Casimir bounds for Fe₈Gd₂ as a 10-site fragment of the face-centred cubic lattice

Sites 1, 10 are Gd³⁺ (s = 7/2); sites 2…9 are Fe³⁺ (s = 5/2). H = Σ J Sᵢ·Sⱼ over 16 bonds (model values, cm⁻¹):
J = 50 on 2–4, 2–6, 3–5, 3–7, 4–8, 5–9, 6–8, 7–9
J = 2 on 1–2, 1–3, 1–4, 1–5, 6–10, 7–10, 8–10, 9–10
Bound E₀, the lowest of its 1.1×10⁸ energies, by splitting H into solvable pieces.

Bounds are rounded outwards (lower ones down, upper ones up). Gaps, the slack and its shares come from the printed numbers.

If H is a sum of pieces, E₀ is at least the sum of their lowest eigenvalues. S(A) sums the spins on the sites A, so S(A)² = Σ s(s+1) + 2Σ Sᵢ·Sⱼ. Two such spins of sizes a and b, coupled to c (written a ⊗ b → c), have S(A)·S(B) = [c(c+1) − a(a+1) − b(b+1)]/2. Images are under the 16 symmetries generated by (3 5)(7 9), (2 3)(4 5)(6 7)(8 9) and (1 10)(2 6)(3 7)(4 8)(5 9).

Minimizing each bond, E₀ ≥ −8×2×(5/2)×(7/2 + 1) − 8×50×(5/2)×(5/2 + 1) = −3680. That would need S₁·S(2,3,4,5) = −4×11.25 = −45, below its minimum −38.5.

A star is a site with some of its neighbours. A linear program shares the couplings among stars:
  2 S₂·S(1,4,6) ≥ −2×(5/2)×(17/2 + 1) = −47.5 [8 images]
  23 S₂·S(4,6) ≥ −23×(5/2)×(5 + 1) = −345 [8 images]
Pairs in several pieces get their full J: 2×23 + 2×2 = 50 on 2–4, 2–6 (and pairs equivalent by symmetry). So E₀ ≥ −8×47.5 − 8×345 = −3140. No weights do better: ⟨Sᵢ·Sⱼ⟩ = −8.75 on 1–2, 1–3, 1–4, 1–5, 2–4, 3–5, 6–8, 6–10, 7–9, 7–10, 8–10, 9–10; −6.25 on 2–6, 3–7, 4–8, 5–9 obeys all such inequalities at this energy. But it makes S(1,2,4)² = 33.25 + 2×(−3×8.75) = −19.25, below its minimum 0.75.

Adding triangles:
  S(1,2,4)² ≥ (1/2)×(3/2) = 0.75; likewise S(1,3,5)², S(6,8,10)² and S(7,9,10)²
  24 S₂·S(4,6) ≥ −24×(5/2)×(5 + 1) = −360 [8 images]
  2 S₂·S₆ ≥ −2×(5/2)×(5/2 + 1) = −17.5; likewise S₃·S₇, S₄·S₈ and S₅·S₉
Pairs in several pieces get their full J: 2×24 + 2 = 50 on 2–4, 2–6 (and pairs equivalent by symmetry). Subtract the squares' s(s+1) terms, 4×15.75 + 8×8.75 = 133. So E₀ ≥ 4×0.75 − 8×360 − 4×17.5 − 133 = −3080. Bicliques such as S(2,8)·S(4,6) gain nothing.

S(A)², S(B)² and S(A)·S(B) commute, so mixed pieces are solvable too, bonded or not:
  0.9 S(1,10)·S(2,4,6,8) + 3.6 S(2,4,6,8)² is least at 7 ⊗ 1 → 6: 0.9×(−8) + 3.6×2 = 0 [2 images]
  −0.5 S(2,3)·S(8,9,10) + 0.15 S(2,3)² + 0.25 S(8,9,10)² is least at 5 ⊗ 9/2 → 19/2: −0.5×22.5 + 0.15×30 + 0.25×24.75 = −0.5625 [8 images]
  0.1 S(1,10)·S(2,6) + 0.5 S(2,6)² is least at 7 ⊗ 0 → 7: 0.1×0 + 0.5×0 = 0 [4 images]
  −0.4 S₂·S(3,5,8) + 0.25 S(3,5,8)² is least at 5/2 ⊗ 3/2 → 4: −0.4×3.75 + 0.25×3.75 = −0.5625 [8 images]
  20.9 S₂·S(4,6) − 1.1 S(4,6)² is least at 5/2 ⊗ 5 → 5/2: 20.9×(−15) − 1.1×30 = −346.5 [8 images]
Pairs in several pieces get their full J: 0.9 + 2×0.5 + 0.1 = 2 on 1–2; 0.9 + 0.1 − 2×0.5 = 0 on 1–6; 0.5 + 0.3 − 2×0.4 = 0 on 2–3; 2×20.9 + 7.2 + 2×0.5 = 50 on 2–4; 2×20.9 + 7.2 + 1 = 50 on 2–6; 2×0.5 − 2×0.5 = 0 on 2–7; 7.2 − 2×0.4 − 4×0.5 − 2×2.2 = 0 on 2–8 (and pairs equivalent by symmetry). Subtract the squares' s(s+1) terms, 2×15.75 + 27.6×8.75 = 273. So E₀ ≥ −8×0.5625 − 8×0.5625 − 8×346.5 − 273 = −3054.

Any state's mean energy bounds E₀ from above. A collinear state with 4, 5, 6, 7 down frustrates 1–2, 1–3, 8–10, 9–10 and gives −8×312.5 − 4×17.5 + 4×17.5 = −2500. In a coupled state Sᵢ acts as gᵢS(A) (projection theorem), with g = 1 at first. Joining A to B adds the energy K times the product S(A)·S(B), where K = Σ J gᵢgⱼ over the bonds between them:
  Align S(2,8) to 5: g = 1/2.
  Align S(3,9) to 5: g = 1/2.
  Align S(4,6) to 5: g = 1/2.
  Align S(5,7) to 5: g = 1/2.
  S(3,9) with S(5,7), 5 ⊗ 5 → 0: product (0 − 30 − 30)/2 = −30, K = 4×50×(1/2)×(1/2) = 50, energy −1500.
  S(2,8) with S(4,6), 5 ⊗ 5 → 0: product (0 − 30 − 30)/2 = −30, K = 4×50×(1/2)×(1/2) = 50, energy −1500.
  S₁ with S₁₀, 7/2 ⊗ 7/2 → 0: product (0 − 15.75 − 15.75)/2 = −15.75, K = 0, energy 0.
So E₀ ≤ −2×1500 = −3000, with S = 0.

method | certified E₀ | relative gap to −3001.41
16 bonds | ≥ −3680.0 | 23%
+ 54 stars | ≥ −3140.0 | 4.6%
+ 4 triangles | ≥ −3080.0 | 2.6%
+ 2 bicliques | ≥ −3080.0 | 2.6%
30 pieces as above | ≥ −3054.0 | 1.8%
best mixed pieces found (0.2 s) | ≥ −3045.8 | 1.5%
SDP, ⟨O†O⟩ ≥ 0 for O linear in the spins (8 moments, <0.1 s) | ≥ −3502.6 | 17%
SDP, O quadratic (114 moments, 0.1 s) | ≥ −3002.21 | 0.027%
collinear | ≤ −2500.0 | 17%
coupled | ≤ −3000.0 | 0.047%
matrix-product state (20 multiplets kept, S = 0, 1 s) | ≤ −3001.41 | 0

Uncertified ⟨Sᵢ·Sⱼ⟩, averaged over images, in the matrix-product state (coupled state in brackets): −0.18 (0.00) on 1–2, −7.49 (−7.50) on 2–4, −7.50 (−7.50) on 2–6. The last split's slack, −3001.41 + 3054 = 52.59, divides among its pieces by how far their means in that state (from unrounded correlations) exceed their minima:
piece | mean | minimum | share with images
−0.5 S(2,3)·S(8,9,10) + 0.15 S(2,3)² + 0.25 S(8,9,10)² | 4.34 | −0.5625 | 75%
−0.4 S₂·S(3,5,8) + 0.25 S(3,5,8)² | 0.32 | −0.5625 | 13%
0.1 S(1,10)·S(2,6) + 0.5 S(2,6)² | 1.25 | 0 | 10%
20.9 S₂·S(4,6) − 1.1 S(4,6)² | −346.34 | −346.5 | 2%
0.9 S(1,10)·S(2,4,6,8) + 3.6 S(2,4,6,8)² | 0.01 | 0 | <0.5%